Gap at charge neutrality of a Dirac cone in a rectangular superlattice with plane group p2gg

In the infinite plane, H = σ·p + U + mσz with p = −i∇ and

U = −0.8 C₁ − 0.4 C₂
m = 0.3
C₁ = cos x cos y
C₂ = sin 2x sin y

The coordinates are the phases of the reciprocal basis vectors b₁ and b₂, the second anticlockwise of the first, and energies are in units of ħ|b₁| times the cone's velocity. Reciprocal vectors G = (h, j) have integer entries, and |G|² = h² + 0.75j². Number the bands in order as …, −1, 1, …, continuing from the bare cones. Bound Δ = min E₁(k) − max E₋₁(k).

Bounds, including those on ‖W‖ and |k| below, are rounded outwards (lower ones down, upper ones up). Percentages and bounds on Δ come from the printed numbers.

Subdivision bounds the two entries of W = U + mσz: −0.51 ≤ 0.3 − 0.8 C₁ − 0.4 C₂ ≤ 1.11 and −1.11 ≤ −0.3 − 0.8 C₁ − 0.4 C₂ ≤ 0.51. So ‖W‖ ≤ 1.11.

H has no lowest level, so a truncated matrix A gives no bound by itself. In the window |E| < 0.66, and for |k| ≤ 0.662, an omitted wave keeps a margin d = |G| − 0.662 − 1.11 − 0.66. If every d is positive, the omitted block of H − E has an inverse between ±1/d, even while W is being switched on. So by the Schur complement, with N states kept, bands −1 and 1 lie between levels N/2 and N/2 + 1 of A − R and the same levels of A + R, where R = Σ W|p⟩⟨p|W/d over the omitted states. A bound counts only if it falls inside the window. Where a coarse search puts the edges:

states | least d | E₋₁ at Γ, in A | certified | E₁ at Γ, in A | certified
18 | (√3 − 0.662) − 1.77 ≈ −0.70 | −0.2504 | no bound | 0.2504 | no bound
42 | (√6.75 − 0.662) − 1.77 ≈ 0.17 | −0.2419 | [−0.264, −0.215] | 0.2419 | [0.215, 0.264]
94 | (√13 − 0.662) − 1.77 ≈ 1.17 | −0.24012 | [−0.24031, −0.23993] | 0.24012 | [0.23993, 0.24031]

In A, E₋₁ is too low with 18 or 42 states, and E₁ is too high with 18 or 42 states. The lattice's symmetries, with the spin turned to match and time reversed for each reflection, leave 1/4 of the zone, a quadrilateral with corners Γ = (0, 0), Y = (0, 1/2), X = (1/2, 0) and S = (1/2, 1/2).

k | bare cones | E₋₁ | E₁
Γ | 0, 0 | [−0.241, −0.239] | [0.239, 0.241]
Y | −0.43, 0.43 | [−0.438, −0.436] | [0.436, 0.438]
X | −0.50, 0.50 | [−0.492, −0.490] | [0.490, 0.492]
S | −0.66, 0.66 | [−0.571, −0.568] | [0.568, 0.571]

A is affine in k. On a triangle, the top Ritz value of A + R in the centre's states up to band −1 is convex, and so greatest at a corner. Six triangles give E₋₁ ≤ −0.197:

corners | top Ritz value there
Γ, (0, 1/4), (1/4, 1/4) | −0.203, −0.287, −0.345
Γ, (1/4, 0), (1/4, 1/4) | −0.197, −0.312, −0.352
(0, 1/4), Y, (1/4, 1/4) | −0.293, −0.417, −0.339
(1/4, 0), X, (1/4, 1/4) | −0.318, −0.474, −0.348
(1/4, 1/4), Y, S | −0.364, −0.374, −0.535
(1/4, 1/4), X, S | −0.364, −0.445, −0.539

For E₁, add to A − R a large multiple of the projector on the centre's states up to band −1. By its rank, the least eigenvalue is still at most the level that bounds E₁. That is concave, and so least at a corner. Six triangles give E₁ ≥ 0.196:

corners | least eigenvalue there
Γ, (0, 1/4), (1/4, 1/4) | 0.203, 0.287, 0.345
Γ, (1/4, 0), (1/4, 1/4) | 0.196, 0.312, 0.351
(0, 1/4), Y, (1/4, 1/4) | 0.293, 0.417, 0.339
(1/4, 0), X, (1/4, 1/4) | 0.318, 0.474, 0.348
(1/4, 1/4), Y, S | 0.364, 0.374, 0.534
(1/4, 1/4), X, S | 0.364, 0.445, 0.538

Conversely, E₋₁ ≥ −0.24031 at Γ and E₁ ≤ 0.24031 there too, so Δ ≤ 0.48062. The slack is the distance to that, as a share of its size. Now bisect the worst cell repeatedly, each half keeping its parent's bound if that is better.

triangles | max E₋₁ ≤ | min E₁ ≥ | Δ ≥ | slack | time
6 + 6 | −0.197 | 0.196 | 0.393 | 18% | 0.2 s
24 + 24 | −0.23982 | 0.23981 | 0.47963 | 0.21% | 0.8 s

So 0.47963 ≤ Δ ≤ 0.48062. Discarding the cells whose bounds rule them out puts the maximum within 0.032 of Γ and the minimum within 0.032 of Γ, up to symmetry.